Completing the square for a quadratic-plus-sextic potential in four dimensions

(a) A particle in four dimensions has H = −∇² + V with V = r⁶/2 + r²/4 (ħ²/2m = 1). E₀ is its lowest energy with angular momentum ℓ = 2. Bound E₀ from below by factorizing H, and from above by a trial state.
(b) As in (a), with V = r⁶/2 + 2r².
(c) As in (a), with V = r⁶/2 + 9r².

Bounds are rounded outwards (lower ones down, upper ones up). Gaps, and the percentages by which bounds miss, come from the rounded numbers as printed.

(a) Writing ψ = r²Yf(r), with Y a spherical harmonic, makes f a radial function in 8 dimensions, with ∇²f = f″ + 7f′/r and weight r⁷.

For real W(r), integrating ‖f′ + Wf‖² by parts gives H = A†A + U, with A = d/dr + W and U = V + div W − W², where div W = W′ + 7W/r (it is enough to treat f that vanish near r = 0). As A†A ≥ 0, E₀ ≥ inf U, and a number lies under U if the difference can be written with no negative term.

With W = ar, U = r⁶/2 + (1/4 − a²)r² + 8a, and inf U is largest near a = 2.24. For W = 2r,
  div W = 16 and W² = 4r²
  U = r⁶/2 − 15r²/4 + 16
  U − 12 = r⁶/2 − 15r²/4 + 4 = (r² − 3/2)²(r²/2 + 15/16) + (9/16)(r² − 11/6)² ≥ 0
so E₀ ≥ 12.

Upper bound. The mean energy of any trial state is at least E₀. The state f = e^(−ar²/2) has ⟨rⁿ⁺²⟩/⟨rⁿ⟩ = (n + 8)/(2a), and kinetic energy 4a. So ⟨H⟩ = 4a + 60/a³ + 1/a, which has a minimum near a = 2.61, and a = 5/2 gives E₀ ≤ 10 + 96/25 + 2/5 = 356/25 = 14.24.

A more flexible state does better. Take f = (1 + 5r²/3)φ with φ = e^(−5r²/3), so that f′/φ = −50r³/9. Averaging over the normalized φ², ⟨rⁿ⁺²⟩/⟨rⁿ⟩ = 3(n + 8)/20, so ⟨r²⟩ = 6/5, ⟨r⁴⟩ = 9/5, ⟨r⁶⟩ = 81/25, ⟨r⁸⟩ = 1701/250 and ⟨r¹⁰⟩ = 10206/625. Then
  norm = ⟨25r⁴/9 + 10r²/3 + 1⟩ = 5 + 4 + 1 = 10
  kinetic = ⟨2500r⁶/81⟩ = 100
  potential = ⟨25r¹⁰/18 + 5r⁸/3 + 43r⁶/36 + 5r⁴/6 + r²/4⟩ = 567/25 + 567/50 + 387/100 + 3/2 + 3/10 = 3969/100
and E₀ ≤ (100 + 3969/100)/10 = 13969/1000 < 13.97.

So 12.00 ≤ E₀ ≤ 13.97, a gap of 14% of the height above the bottom of the well. Numerically (uncertified) E₀ ≈ 13.898. On the same scale the lower bound misses it by 14%, and the upper bounds 14.24 and 13.97 by 2.5% and 0.52%. In the numerical state, ⟨A†A⟩ makes up 32% of E₀ − 12 and ⟨U − 12⟩ the other 68%.

(b) With W = ar, U = r⁶/2 + (2 − a²)r² + 8a, and inf U is largest near a = 2.45. For W = 5r/2,
  div W = 20 and W² = 25r²/4
  U = r⁶/2 − 17r²/4 + 20
  U − 91/6 = r⁶/2 − 17r²/4 + 29/6 = (r² − 3/2)²(r²/2 + 3/16) + (21/16)(r² − 11/6)² ≥ 0
so E₀ ≥ 91/6 > 15.166.

Upper bound. The state f = e^(−ar²/2) has ⟨rⁿ⁺²⟩/⟨rⁿ⟩ = (n + 8)/(2a), and kinetic energy 4a. So ⟨H⟩ = 4a + 60/a³ + 8/a, which has a minimum near a = 2.79, and a = 3 gives E₀ ≤ 12 + 20/9 + 8/3 = 152/9 < 16.889.

A more flexible state does better. Take f = (1 + r²)φ with φ = e^(−7r²/4), so that f′/φ = −7r³/2 − 3r/2. Averaging over the normalized φ², ⟨rⁿ⁺²⟩/⟨rⁿ⟩ = (n + 8)/7, so ⟨r²⟩ = 8/7, ⟨r⁴⟩ = 80/49, ⟨r⁶⟩ = 960/343, ⟨r⁸⟩ = 1920/343 and ⟨r¹⁰⟩ = 30720/2401. Then
  norm = ⟨r⁴ + 2r² + 1⟩ = 80/49 + 16/7 + 1 = 241/49
  kinetic = ⟨49r⁶/4 + 21r⁴/2 + 9r²/4⟩ = 240/7 + 120/7 + 18/7 = 54
  potential = ⟨r¹⁰/2 + r⁸ + 5r⁶/2 + 4r⁴ + 2r²⟩ = 15360/2401 + 1920/343 + 2400/343 + 320/49 + 16/7 = 66768/2401
and E₀ ≤ (54 + 66768/2401)/(241/49) < 16.634.

So 15.166 ≤ E₀ ≤ 16.634, a gap of 8.9% of the height above the bottom of the well. Numerically (uncertified) E₀ ≈ 16.5873. On the same scale the lower bound misses it by 8.6%, and the upper bounds 16.889 and 16.634 by 1.8% and 0.28%. In the numerical state, ⟨A†A⟩ makes up 14% of E₀ − 91/6 and ⟨U − 91/6⟩ the other 86%.

(c) With W = ar, U = r⁶/2 + (9 − a²)r² + 8a, and inf U is largest near a = 3.34. For W = 10r/3,
  div W = 80/3 and W² = 100r²/9
  U = r⁶/2 − 19r²/9 + 80/3
  U − 1124/45 = r⁶/2 − 19r²/9 + 76/45 = (1/2)r²(r² − 4/3)² + (4/3)(r² − 9/8)² + 1/720 ≥ 0
so E₀ ≥ 1124/45 > 24.977.

With W = br³ + ar, U = (1/2 − b²)r⁶ − 2abr⁴ + (−a² + 10b + 9)r² + 8a, and inf U is largest near a = 3.18 and b = 0.207. For W = 3r³/16 + 51r/16,
  div W = 15r²/8 + 51/2 and W² = 9r⁶/256 + 153r⁴/128 + 2601r²/256
  U = 119r⁶/256 − 153r⁴/128 + 183r²/256 + 51/2
  U − 305/12 = 119r⁶/256 − 153r⁴/128 + 183r²/256 + 1/12 = (r² − 4/3)²(119r²/256 + 17/384) + 5r²/768 + 1/216 ≥ 0
so E₀ ≥ 305/12 > 25.416.

Upper bound. The state f = e^(−ar²/2) has ⟨rⁿ⁺²⟩/⟨rⁿ⟩ = (n + 8)/(2a), and kinetic energy 4a. So ⟨H⟩ = 4a + 60/a³ + 36/a, which has a minimum near a = 3.55, and a = 7/2 gives E₀ ≤ 14 + 480/343 + 72/7 = 8810/343 < 25.686.

So 25.416 ≤ E₀ ≤ 25.686, a gap of 1.1% of the height above the bottom of the well. Numerically (uncertified) E₀ ≈ 25.6357. On the same scale the lower bounds 24.977 and 25.416 miss it by 2.6% and 0.86%, and the upper by 0.20%. In the numerical state, and for the last W, ⟨A†A⟩ makes up 5% of E₀ − 305/12 and ⟨U − 305/12⟩ the other 95%.